Finite-size gap criteria for a qutrit chain with a matrix-product ground state

On an infinite chain with the states |0⟩, |1⟩, |2⟩, Ω has amplitudes ⋯A(s₁)A(s₂)⋯, where
A(0) = [[0,2], [−2,0]]
A(1) = [[3,0], [0,1]]
A(2) = [[0,1], [3,0]]
In H = Σhᵢ, each h projects 2 adjacent sites on the kernel of their density matrix in Ω. Bound the bulk gap Δ.

All bounds are rounded outwards (lower ones down, upper ones up). The percentage width comes from the printed bounds, as does the percentage after “at least”, which is rounded down.

The entries of A(s₁)A(s₂) give the 2-site states that occur in Ω:
(1,1): −4|00⟩ + 6|02⟩ + 9|11⟩ − 2|20⟩ + 3|22⟩
(1,2): 2|01⟩ + 6|10⟩ + 3|12⟩ + |21⟩
(2,1): −6|01⟩ − 2|10⟩ + 3|12⟩ + 9|21⟩
(2,2): −4|00⟩ − 2|02⟩ + |11⟩ + 6|20⟩ + 3|22⟩
They span 4 of 9 dimensions. Products of length 2 span all 2×2 matrices and 3 sites have exactly 4 zero-energy states. So on any longer stretch those differ only by their end indices, and Ω is the infinite chain's only one. The range of h is the orthogonal complement, spanned by these orthogonal vectors (squared norms in brackets):
φ₁ = |00⟩ + |02⟩ + |20⟩ (3); φ₂ = 2|00⟩ − |02⟩ − |20⟩ + 4|22⟩ (22); φ₃ = 40|00⟩ − 53|02⟩ + 66|11⟩ + 13|20⟩ − 30|22⟩ (9834)
φ₄ = |01⟩ − |12⟩ + |21⟩ (3); φ₅ = 10|01⟩ − 9|10⟩ + 11|12⟩ + |21⟩ (303)

H² is H plus anticommutators, and only those of overlapping terms can be negative. Projectors obey {h₁,h₂} ≥ −c(h₁ + h₂), where c² is the largest eigenvalue x < 1 of h₁h₂. Its distinct blocks with such an x above 0, with the inner products of the unnormalized vectors:
φ₁|0⟩, φ₁|2⟩, φ₂|0⟩, φ₂|2⟩, φ₃|0⟩, φ₃|2⟩, φ₄|1⟩, φ₅|1⟩ against |0⟩φ₁, |2⟩φ₁, |0⟩φ₂, |2⟩φ₂, |0⟩φ₃, |2⟩φ₃, |1⟩φ₄, |1⟩φ₅: [[2,1,1,2,53,40,0,0], [1,1,3,−1,−83,−53,0,0], [1,3,5,−6,67,12,0,0], [2,−1,−6,17,−76,−67,0,0], [−13,−17,133,56,911,130,0,−594], [40,13,−252,−133,−530,211,−66,726], [0,0,0,0,66,66,−1,−1], [0,0,0,0,660,66,2,−79]]; x = 0.124
φ₁|1⟩, φ₂|1⟩, φ₃|1⟩, φ₄|0⟩, φ₄|2⟩, φ₅|0⟩, φ₅|2⟩ against |1⟩φ₁, |1⟩φ₂, |1⟩φ₃, |0⟩φ₄, |2⟩φ₄, |0⟩φ₅, |2⟩φ₅: [[0,0,0,2,1,11,10], [0,0,0,1,3,19,−6], [0,0,4356,−13,−17,347,100], [−1,1,−13,0,0,−9,−9], [0,−4,30,−1,−1,11,11], [2,−29,−217,0,0,−90,−9], [−9,53,147,−10,−1,110,11]]; x = 0.132
So c ≤ 0.364: H² ≥ (1 − 2c)H gives Δ ≥ 0.272.

Finite-size criteria. Let εₘ be the least nonzero level of m consecutive terms. Here ε₅ ≥ 0.5010, so for weights wⱼ the translates of (Σwⱼhⱼ)² sum to at least ε₅(Σwⱼ)²H/5, by Cauchy–Schwarz. That sum counts the products of terms n apart with weight qₙ = Σwⱼwⱼ₊ₙ. Compared with q₁H², it lacks only products of commuting terms, which are ≥ 0, and h² = h bounds its excess.
Knabe's flat weights: w = (1, 1, 1, 1, 1), q = (5, 4, 3, 2, 1), so 4H² + H ≥ (5²/5)·0.5010H, and Δ ≥ 0.376.
Gosset and Mozgunov's j(m + 1 − j): w = (5, 8, 9, 8, 5), q = (259, 224, 154, 80, 25), so 224H² + 35H ≥ (35²/5)·0.5010H, and Δ ≥ 0.391.

The transfer map E(X) = ΣA(s)XA(s)ᵀ is [[9,5], [13,1]] on X₁₁,X₂₂ and [[3,−1], [−1,3]] on X₁₂,X₂₁. From (x + 4)(x − 2)(x − 4)(x − 14) = 0 its top eigenvalue is λ = 14, with left eigenvector L = diag(13, 5) and right R = diag(1, 1). The next in modulus is 4, so the correlation length is 0.798.

Upper bound. Superpose, with phases zˣ = e^(ikx), the states in which site x has B in place of A, where B(0) = 3e₁₁, B(1) = −e₁₂, B(2) = −e₂₂ in matrix units eᵢⱼ. A term of H feels only the copies with B under it, and each φ contributes:
φ | N = ⟨φ|BA + zAB⟩ | tr(N†LNR)/‖φ‖²
φ₁ | (9−2z)e₁₂ + (2+3z)e₂₁ | 390 − 136 cos k
φ₂ | (9−2z)e₁₂ + (−14−21z)e₂₁ | 195 + (1236/11) cos k
φ₃ | (15−62z)e₁₂ + (116−123z)e₂₁ | 2967/149 − 16.97 cos k
φ₄ | 12e₁₁ − e₂₂ | 1877/3
φ₅ | (39−81z)e₁₁ + (−1+6z)e₂₂ | 347.4 − (27398/101) cos k
The sum 1578 − 311.9 cos k, over λ²tr(LR) = 3528, is the energy per site: 0.3589 at k = 0. Copies 0,1,2,3 sites apart overlap by 15/28, 25/294, 29/1029, 62/7203, and the Fourier sum of all overlaps is the squared norm per site, 991/1260. So Δ ≤ 0.457. The single mode Σₓe^(ikx)(Oₓ − ⟨O⟩)Ω with O = |0⟩⟨1| and k = 0 gives 0.580. Optimizing B on 1, 2, 3, 4, 5 sites (8, 24, 72, 216, 648 parameters, 2 s) gives Δ ≤ 0.4506, 0.44472, 0.44467, 0.44467, 0.44467 at k = 0.

The lower bounds from each length follow. A semidefinite program also finds a γ for which H² − γH splits into positive m-term pieces and positive distant products, so Δ ≥ γ.
m | largest matrix | εₘ ≥ | Knabe | Gosset–Mozgunov | unknowns in the program | γ | seconds
2 | 14 | 0.6366 | 0.2732 | 0.2732 | 9 | 0.282 | 0.02
3 | 41 | 0.5616 | 0.3424 | 0.363 | 144 | 0.4368 | 0.08
4 | 122 | 0.5227 | 0.3636 | 0.384 | 1521 | 0.44432 | 2
5 | 365 | 0.5010 | 0.376 | 0.391 | – | not run | 0.2

So 0.44432 ≤ Δ ≤ 0.44467, a width of 0.079% of the upper bound. The level ε₅ exceeds Δ by at least 12%.

Multiplying A(2) by t and rebuilding h gives these brackets, from γ on 4 terms and B on 4 sites:
t | correlation length | Δ
1/3 | 1.98 | 0.0416 to 0.0423
1/2 | 1.63 | 0.0992 to 0.0999
1 | 0.798 | 0.444 to 0.445
2 | 1.79 | 0.0965 to 0.0981
3 | 3.32 | 0.0125 to 0.0171